A two-dimensional donor in a three-quarter disc with a harmonic potential: Temple and Lehmann bounds

In effective atomic units, H = −½∇² − 1/r + 0.03125r² acts in the 2D continuum region r < 3, 0 < φ < 3π/2, with ψ = 0 at r = 3 and ψ = 0 on the flat part of the boundary. The wave function is regular at r = 0. Enclose E, the lowest level with the angular factor sin(2φ/3). Levels are counted within that sector.

Bounds, including intermediate ones, are rounded outwards (lower ones down, upper ones up). Gaps and percentages come from the printed numbers.

If E < ρ ≤ E₂, the second level, then (H − E)(H − ρ) ≥ 0. That gives Temple's E ≥ ⟨H⟩ − variance/(ρ − ⟨H⟩) whenever ⟨H⟩ < ρ. The term 0.03125r² is at least 0. Removing the wall at r = 3 lowers every level, to the Coulomb level n = 2/3 + 3/2 = 13/6, so E₂ ≥ −1²/(2·(13/6)²) ≥ −0.1066. A share 0.39 of the kinetic energy holds −1/r above its level n = 7/6, −(18/49)/0.39. The other 0.61 sees the empty cavity, whose second level exceeds 2.369, so E₂ ≥ 0.61·2.369 − (18/49)/0.39 ≥ 0.5031. The tangent 1/r ≤ (55/288)/r² + 72/55 turns the empty cavity's Bessel order 2/3 into 1/4. That function's second positive zero exceeds 5.906, so E₂ ≥ 5.906²/18 − 72/55 ≥ 0.6287. Rounding down, take ρ = 0.6.

The angular factor is an eigenfunction of the angular Laplacian with eigenvalue −4/9. Put r = 3x and write the radial function as r^(2/3) f(x). On 0 < x < 1,
  Hf = [−48x f″ − 112f′ − (288 − 243x³)f]/(864x).
The measure is x^(7/3) dx, and f needs f(1) = 0. The first three basis functions are
  f₁ = 1 − x,  Hf₁ = −(11/54)/x + 1/3 + (9/32)x² − (9/32)x³
  f₂ = x − x²,  Hf₂ = −(7/54)/x + 1/27 + (1/3)x + (9/32)x³ − (9/32)x⁴
  f₃ = x² − x³,  Hf₃ = −10/27 + (7/18)x + (1/3)x² + (9/32)x⁴ − (9/32)x⁵
i, j | ⟨fᵢ, fⱼ⟩ | ⟨fᵢ, Hfⱼ⟩ | ⟨Hfᵢ, Hfⱼ⟩
1, 1 | 27/1040 | −123089/146065920 | ≈0.00712409757
1, 2 | 27/1976 | 11567/6520800 | ≈0.00829562827
2, 2 | 27/3344 | 635903/182582400 | ≈0.0110073566
1, 3 | 27/3344 | 372563/182582400 | ≈0.00786024859
2, 3 | 27/5225 | 9521443/2830027200 | ≈0.0118166382
3, 3 | 27/7700 | ≈0.00337746009 | ≈0.0142553230

Alone, f₁ has ⟨H⟩ ≈ −0.032 and variance 0.2734. Subtracting 0.2734/0.632 ≈ 0.433 gives E ≥ −0.465.
The 2×2 secular equation ε² − 1.53356ε − 0.265411 ≈ 0 has roots −0.15699 and 1.6906 (rounded up), so E ≤ −0.15699. Lehmann's vector, which maximizes the Temple bound, is near
  f = 3f₁ − 2f₂ = 3 − 5x + 2x²,
  Hf = −(19/54)/x + 25/27 − (2/3)x + (27/32)x² − (45/32)x³ + (9/16)x⁴,
with ⟨H⟩ ≈ −0.1465 and variance 0.06286. Subtracting 0.06286/0.7465 ≈ 0.0842 gives E ≥ −0.2307.
The 3×3 secular equation ε³ − 6.24044ε² + 6.21083ε + 1.22789 ≈ 0 has roots −0.16842, 1.4788 and 4.9302 (rounded up), so E ≤ −0.16842. Lehmann's vector is near
  f = 5f₁ − 7f₂ + 3f₃ = 5 − 12x + 10x² − 3x³,
  Hf = −(1/9)/x + 8/27 − (7/6)x + (77/32)x² − (27/8)x³ + (45/16)x⁴ − (27/32)x⁵,
with ⟨H⟩ ≈ −0.167462 and variance 0.003524. Subtracting 0.003524/0.7675 ≈ 0.004592 gives E ≥ −0.17206.

More polynomials close the gap, which is given relative to Δ = E₂ − E ≈ 1.62:
functions | Ritz upper | Temple with Ritz's vector | Lehmann lower | gap/Δ | seconds
1 | −0.03 | −0.47 | −0.47 | 0.27 | 0.002
2 | −0.156 | −0.263 | −0.231 | 0.046 | 0.002
3 | −0.1684 | −0.1727 | −0.1717 | 0.0020 | 0.002
4 | −0.168621 | −0.168741 | −0.168698 | 4.8e-5 | 0.005
6 | −0.16862402 | −0.16862455 | −0.16862429 | 1.7e-7 | 0.007
8 | −0.168624027827 | −0.168624027932 | −0.168624027871 | 2.7e-11 | 0.01

The lower bound that each floor gives, with three functions (the last is min Hψ/ψ for a polynomial with one node):
floor | ρ | Lehmann
free atom | −0.1066 | −0.21130
shared kinetic energy | 0.5031 | −0.17213
inverse-square tangent | 0.6287 | −0.17148
local energy | 1.45 | −0.16886
At ρ = 0.6, raising the lower bound from −0.1717 to −0.168624027871 closes 93% of the 3-function gap.

Local-energy bounds on the same level with ∂ψ/∂r = −σψ at r = 3:
σ | lower | upper
0 | −0.3523 | −0.3522
0.3 | −0.3081 | −0.3080
3 | −0.2096 | −0.2095
∞ (ψ = 0) | −0.1687 | −0.1686